Certifying the spin gap of a C₁₄H₁₄ hydrocarbon with one hexagon in the Pariser–Parr–Pople model

The molecule is C₁₄H₁₄, with the SMILES C=CC=C1C=CC=CC1=C(C=C)C=C. Its 14 carbons, numbered in that order, have one π orbital each, and the 14 bonds are 1–2–…–12, 13–14, 4–9 and 10–13. The Hamiltonian is H = −t Σ hᵢⱼ + U Σ nᵢ↑nᵢ↓ + Σ Vᵢⱼ(nᵢ − 1)(nⱼ − 1), where hᵢⱼ = Σσ (c†ᵢσ cⱼσ + h.c.) hops along a bond. Here t = 2.4 eV and U = 11.13 eV. The geometry is idealized as flat, with bonds of 1.4 Å, regular rings, radial bonds from the rings and 120° angles in the chains; 1–2–3–4, 2–3–4–9, 4–9–10–11, 9–10–11–12 and 9–10–13–14 are trans. The last sum has each pair of atoms once. At r Å apart, Vᵢⱼ is the Mataga–Nishimoto form U/(1 + Ur/14.4) rounded to 0.01 eV, which at the shortest distances gives 5.35 eV at 1.40 Å, 3.87 eV at 2.425 Å and 3.52 eV at 2.80 Å.

For 14 π electrons in this finite lattice model, E(M) is the lowest energy with Sᶻ = M, that is, with total spin at least M. Is the ground state a singlet, and by what margin?

Bounds are rounded outwards (lower ones down, upper ones up). Gaps and ratios come from the rounded numbers.

The Hückel levels are ±5.570, ±4.308, ±3.692, ±2.400 (three times) and ±0.374 eV, so 14 free electrons close a shell below a gap of 0.748 eV. Atom by atom, the frontier orbitals are (0.43, 0.07, −0.42, −0.13, 0.23, 0.17, −0.20, −0.20, 0.17, 0.36, −0.06, −0.37, −0.06, −0.37) at −0.374 eV and (0.43, −0.07, −0.42, 0.13, 0.23, −0.17, −0.20, 0.20, 0.17, −0.36, −0.06, 0.37, −0.06, 0.37) at 0.374 eV. Atoms 1, 3, 5, 7, 9, 11 and 13 form one sublattice, against seven in the other, so Ovchinnikov's rule suggests S = 0.

Free electrons have −42.29 eV at M = 0 and −41.54 eV at M = 1. With the interaction, matrix-product states of bond dimension 200 give E(0) ≤ −25.490 eV and E(1) ≤ −25.140 eV.

The trial states suggest Δ = E(1) − E(0) ≈ 0.350 eV, but a positive lower bound on Δ needs a lower bound on E(1) above −25.490 eV. We minimize ⟨H⟩ over moments for which ⟨A†B⟩ is a positive semidefinite matrix, and verify the dual solution in interval arithmetic. The sector enters as ⟨A†Z⟩ = 0 for Z = Σnᵢ − 14 and, for M = 1, the total Sᶻ − 1. Moments are averaged over particle–hole conjugation. Rung 0 draws A and B from 1, cᵢσ, nᵢ, nᵢ↑nᵢ↓, cᵢ↑cᵢ↓ and the spins Sᵢ, and each later rung adds a family, all together with adjoints, spin-rotated images and i ↔ j.

rung | added | moments | seconds | E(0) ≥ | E(1) ≥ | Δ ≥ | Δ ≤
0 | – | 427 and 756 | 0.8 | −42.291 | −41.542 | −16.052 | 17.151
1 | nᵢ↓cᵢ↑ on the 14 atoms | 560 and 1029 | 1.4 | −29.982 | −29.185 | −3.695 | 4.842
2 | c†ᵢσ cⱼσ′ and cᵢσ cⱼσ′ on the 14 bonds | 1223 and 2603 | 14 | −27.741 | −26.860 | −1.370 | 2.601
3 | Sᶻᵢcⱼ↑ + S⁻ᵢcⱼ↓ on the 14 bonds | 1707 and 3571 | 28 | −26.710 | −26.186 | −0.696 | 1.570

No rung proves Δ > 0: the last leaves 1.046 eV between the bounds on E(1), which is 3.0 times the expected gap. The differences of each rung's two lower bounds, 0.797, 0.881 and 0.524 eV from rung 1 on, are only estimates. At rung 1, a rotation-invariant mixture with only ⟨S²⟩ ≥ 2 has 560 moments and gives E(1) ≥ −29.982 eV, a loss of 0.797 eV.

Some uncertified moments at rung 3, beside the trial states', are:

moment | M = 0, optimum | M = 0, trial | M = 1, optimum | M = 1, trial
⟨Sᶻ₁⟩ | 0.000 | 0.000 | 0.239 | 0.263
⟨Sᶻ₂⟩ | 0.000 | 0.000 | −0.055 | −0.084
⟨Sᶻ₃⟩ | 0.000 | 0.000 | 0.204 | 0.247
⟨Sᶻ₄⟩ | 0.000 | 0.000 | 0.003 | −0.014
⟨Sᶻ₅⟩ | 0.000 | 0.000 | 0.060 | 0.054
⟨Sᶻ₆⟩ | 0.000 | 0.000 | 0.030 | 0.011
⟨Sᶻ₇⟩ | 0.000 | 0.000 | 0.043 | 0.033
⟨Sᶻ₈⟩ | 0.000 | 0.000 | 0.045 | 0.031
⟨h₁₂⟩ | 1.383 | 1.435 | 1.285 | 1.298
⟨h₂₃⟩ | 1.034 | 0.966 | 1.117 | 1.119
⟨h₃₄⟩ | 1.082 | 1.056 | 0.911 | 0.787
⟨h₄₅⟩ | 1.031 | 0.981 | 1.104 | 1.140
⟨h₄₉⟩ | 0.914 | 0.918 | 0.980 | 1.023
⟨h₅₆⟩ | 1.297 | 1.324 | 1.205 | 1.200
⟨h₆₇⟩ | 1.101 | 1.065 | 1.173 | 1.212
⟨h₇₈⟩ | 1.288 | 1.315 | 1.194 | 1.187

For the plain Hubbard model on the same graph, in units of t, the first rungs give these lower bounds on Δ.

model | E(0) ≤ | E(1) ≤ | difference | rung 1 | rung 2
Hubbard, U = 1t | −14.405 | −14.196 | 0.209 | 0.038 | 0.046
Hubbard, U = 2t | −11.766 | −11.607 | 0.159 | −0.363 | −0.309
Hubbard, U = 4t | −8.056 | −7.928 | 0.128 | −0.956 | −0.833